From D towards DQG, one inequality at a time: CNS, (7e, 6o)

The model geometry is linear, with these bond lengths in Å: N–S 1.61; C–N 1.19. H is the Coulomb Hamiltonian of 7 electrons in the 6 natural orbitals of a ²B₂ CASSCF/cc-pVDZ solution, with 11 inner orbitals (9 a₁, 1 b₁, 1 b₂) kept full. This finite model is defined by its integrals in double precision, and its lower bounds say nothing about the continuum.

Orbitals (C2v labels; main atomic weights):
1 (b₁): S 3pπ
2 (b₂): π(N–S, C–N); N 2p 67%, C 2p 23%
3 (b₁): π(C–N); N 2p 63%, C 2p 34%
4 (b₂): S 3pπ
5 (b₁): π*(C–N); C 2p 62%, N 2p 32%
6 (b₂): π*(C–N); C 2p 64%, N 2p 29%

The determinant Φ with occupations |222100⟩ and unpaired spins up lies at −489.7662 hartree. E is H's lowest doublet eigenvalue, in millihartree (mEh) from there, and −E will be called the correlation energy. Starting from the D lower bound, how much does each short violated inequality of type Q or G buy?

Energy bounds are rounded outwards (lower ones down, upper ones up). The gaps and percentages that follow come from the printed numbers.

⟨H⟩ is linear in the one- and two-electron density matrices (the moments), so its minimum under conditions that every state obeys is a lower bound, here certified in interval arithmetic. The minimizing moments are called the optimum. With annihilators a, occupations n = a†a and their total N, ⟨B†B⟩ ≥ 0 for any linear combination B of monomials aa (D), a†a† (Q) or a†a (G). With S_z = S = 1/2, the sum rules are ⟨X(N↑ − 4)⟩ = ⟨X(N↓ − 3)⟩ = ⟨XS₊⟩ = 0 for X = 1 or a†a.

Full CI (105 ²B₂ functions) gives a state Ψ with the leading weights |222100⟩ 0.948, |211111⟩ 0.017, |220120⟩ 0.015, |202102⟩ 0.0093, |212101⟩ 0.0024, |112210⟩ 0.0020 and occupations 1.998, 1.956, 1.948, 0.999, 0.055, 0.045. Another doublet lies only about 2.5 mEh higher, so an optimum may resemble a mixture of states more than Ψ. Ψ proves E ≤ −69.27 and is numerically exact, so a lower bound's gap to that is its own slack. D gives E ≥ −2079.0, a gap of 2901% of the correlation energy, and DQG gives E ≥ −74.19 (7.1%, in 0.2 s). Each step below finds a few monomials that expose a violation in the last optimum, imposes the condition on all their combinations (a small block of its matrix), and minimizes again. Progress is given as a share of the way from D to DQG. Moments are uncertified, and those of the D optimum include the occupations 0.421, 0.689, 2.944, 2.755, 0.149, 0.043.

Step 1. The optimum violates G on orbitals 3 [π(C–N)] and 4 [S 3pπ]. For B = a†₃↑a₄↓, B†B = (1−n₃↑)n₄↓ = n₄↓ − n₃↑n₄↓ has the rounded mean 0.000 in Ψ, but −3.121 in that optimum. Then E ≥ −2054.1, up by 24.9, and 1.2% of the way.

Step 2. The optimum violates G on orbitals 1 [S 3pπ] and 2 [π(N–S, C–N)]. For B = a†₂↑a₁↑, B†B = n₁↑(1−n₂↑) = n₁↑ − n₁↑n₂↑ has the mean 0.020 in Ψ, but −2.015 in that optimum. Then E ≥ −2049.8, up by 4.3, and 1.5% of the way.

Step 3. The optimum violates G on orbitals 3 [π(C–N)] and 4 [S 3pπ]. For B = a†₄↑a₃↓, B†B = n₃↓(1−n₄↑) = n₃↓ − n₃↓n₄↑ has the mean 0.004 in Ψ, but −2.404 in that optimum. Then E ≥ −2034.9, up by 14.9, and 2.2% of the way.

Step 4. The optimum violates G on orbitals 1 [S 3pπ], 2 [π(N–S, C–N)], 3 [π(C–N)] and 4 [S 3pπ]. Take B₁ = a†₄↑a₃↑ and B₂ = a†₁↑a₂↑.
rounded mean of | Ψ | after step 3
B₁†B₁ = n₃↑(1−n₄↑) = n₃↑ − n₃↑n₄↑ | 0.004 | 0.540
B₂†B₂ = (1−n₁↑)n₂↑ = n₂↑ − n₁↑n₂↑ | 0.001 | −0.323
B₁†B₂ = a†₃↑a₄↑a†₁↑a₂↑ = a†₁↑a†₃↑a₄↑a₂↑ | 0.000 | 1.906
The last column's −0.323 for B₂ is already impossible, and the cross term makes it worse. For B = B₁ − B₂, ⟨B†B⟩ = 0.540 − 0.323 − 2×1.906 = −3.595, against 0.005 in Ψ. Then E ≥ −2025.6, up by 9.3, and 2.7% of the way.

Step 5. The optimum violates G on orbitals 1 [S 3pπ], 2 [π(N–S, C–N)], 3 [π(C–N)] and 4 [S 3pπ]. Take B₁ = a†₄↑a₃↓ and B₂ = a†₁↑a₂↓.
rounded mean of | Ψ | after step 4
B₁†B₁ = n₃↓(1−n₄↑) = n₃↓ − n₃↓n₄↑ | 0.004 | 0.000
B₂†B₂ = (1−n₁↑)n₂↓ = n₂↓ − n₁↑n₂↓ | 0.000 | −0.319
B₁†B₂ = a†₃↓a₄↑a†₁↑a₂↓ = a†₁↑a†₃↓a₄↑a₂↓ | 0.000 | 1.598
The last column's −0.319 for B₂ is already impossible, and the cross term makes it worse. For B = B₁ − B₂, ⟨B†B⟩ = 0.000 − 0.319 − 2×1.598 = −3.515, against 0.004 in Ψ. Then E ≥ −2015.5, up by 10.1, and 3.2% of the way.

Step 6. The optimum violates G on orbitals 1 [S 3pπ], 2 [π(N–S, C–N)], 3 [π(C–N)] and 4 [S 3pπ]. Take B₁ = a†₃↑a₄↓ and B₂ = a†₂↑a₁↓.
rounded mean of | Ψ | after step 5
B₁†B₁ = (1−n₃↑)n₄↓ = n₄↓ − n₃↑n₄↓ | 0.000 | 0.000
B₂†B₂ = n₁↓(1−n₂↑) = n₁↓ − n₁↓n₂↑ | 0.020 | −0.092
B₁†B₂ = a†₄↓a₃↑a†₂↑a₁↓ = a†₂↑a†₄↓a₃↑a₁↓ | 0.000 | 1.478
The last column's −0.092 for B₂ is already impossible, and the cross term makes it worse. For B = B₁ − B₂, ⟨B†B⟩ = 0.000 − 0.092 − 2×1.478 = −3.048, against 0.020 in Ψ. Then E ≥ −2009.3, up by 6.2, and 3.5% of the way.

Step 7. The optimum violates G on orbitals 1 [S 3pπ], 2 [π(N–S, C–N)], 3 [π(C–N)] and 4 [S 3pπ]. Take B₁ = a†₂↑a₁↑ and B₂ = a†₃↓a₄↓.
rounded mean of | Ψ | after step 6
B₁†B₁ = n₁↑(1−n₂↑) = n₁↑ − n₁↑n₂↑ | 0.020 | 0.000
B₂†B₂ = (1−n₃↓)n₄↓ = n₄↓ − n₃↓n₄↓ | 0.000 | −0.503
B₁†B₂ = a†₁↑a₂↑a†₃↓a₄↓ = a†₁↑a†₃↓a₄↓a₂↑ | 0.000 | −1.447
The last column's −0.503 for B₂ is already impossible, and the cross term makes it worse. For B = B₁ + B₂, ⟨B†B⟩ = 0.000 − 0.503 − 2×1.447 = −3.397, against 0.020 in Ψ. Then E ≥ −2004.9, up by 4.4, and 3.7% of the way.

Step 8. The optimum violates G on orbitals 1 [S 3pπ], 2 [π(N–S, C–N)], 3 [π(C–N)] and 4 [S 3pπ]. Take B₁ = a†₃↑a₄↑ and B₂ = a†₂↓a₁↓.
rounded mean of | Ψ | after step 7
B₁†B₁ = (1−n₃↑)n₄↑ = n₄↑ − n₃↑n₄↑ | 0.025 | −0.043
B₂†B₂ = n₁↓(1−n₂↓) = n₁↓ − n₁↓n₂↓ | 0.023 | −0.227
B₁†B₂ = a†₄↑a₃↑a†₂↓a₁↓ = a†₂↓a†₄↑a₃↑a₁↓ | 0.000 | −1.943
The last column's −0.227 for B₂ is already impossible, and the cross term makes it worse. For B = B₁ + B₂, ⟨B†B⟩ = −0.043 − 0.227 − 2×1.943 = −4.156, against 0.048 in Ψ. Then E ≥ −2000.3, up by 4.6, and 3.9% of the way.

Step 9. The optimum violates G on orbitals 1 [S 3pπ] and 3 [π(C–N)]. For B = a†₃↑a₁↓, B†B = n₁↓(1−n₃↑) = n₁↓ − n₁↓n₃↑ has the mean 0.026 in Ψ, but −1.299 in that optimum. Then E ≥ −1979.8, up by 20.5, and 4.9% of the way.

Step 10. The optimum violates G on orbitals 2 [π(N–S, C–N)] and 4 [S 3pπ]. For B = a†₂↑a₄↑, B†B = (1−n₂↑)n₄↑ = n₄↑ − n₂↑n₄↑ has the mean 0.020 in Ψ, but −1.908 in that optimum. Then E ≥ −1850.3, up by 129.5, and 11% of the way.

Some later steps, taken in the same way:
step | type | the block's lowest eigenvalue | E ≥ | of the way | gap over −E
15 | G | −0.95 | −1546.6 | 27% | 2133%
20 | G | −0.46 | −1447.1 | 32% | 1989%
30 | Q | −0.58 | −1171.8 | 45% | 1592%
40 | G | −0.57 | −978.0 | 55% | 1312%

At step 10, withdrawing the block of step 1, 2, 3, 4, 5, 6, 7, 8, 9 or 10 would cost under 0.1, under 0.1, under 0.1, 14.9, 8.5, 6.5, 1.6, 0.7, 100.1 or 129.5 mEh. After step 40, the whole matrices still have an eigenvalue of −0.80 in Q and −2.6 in G.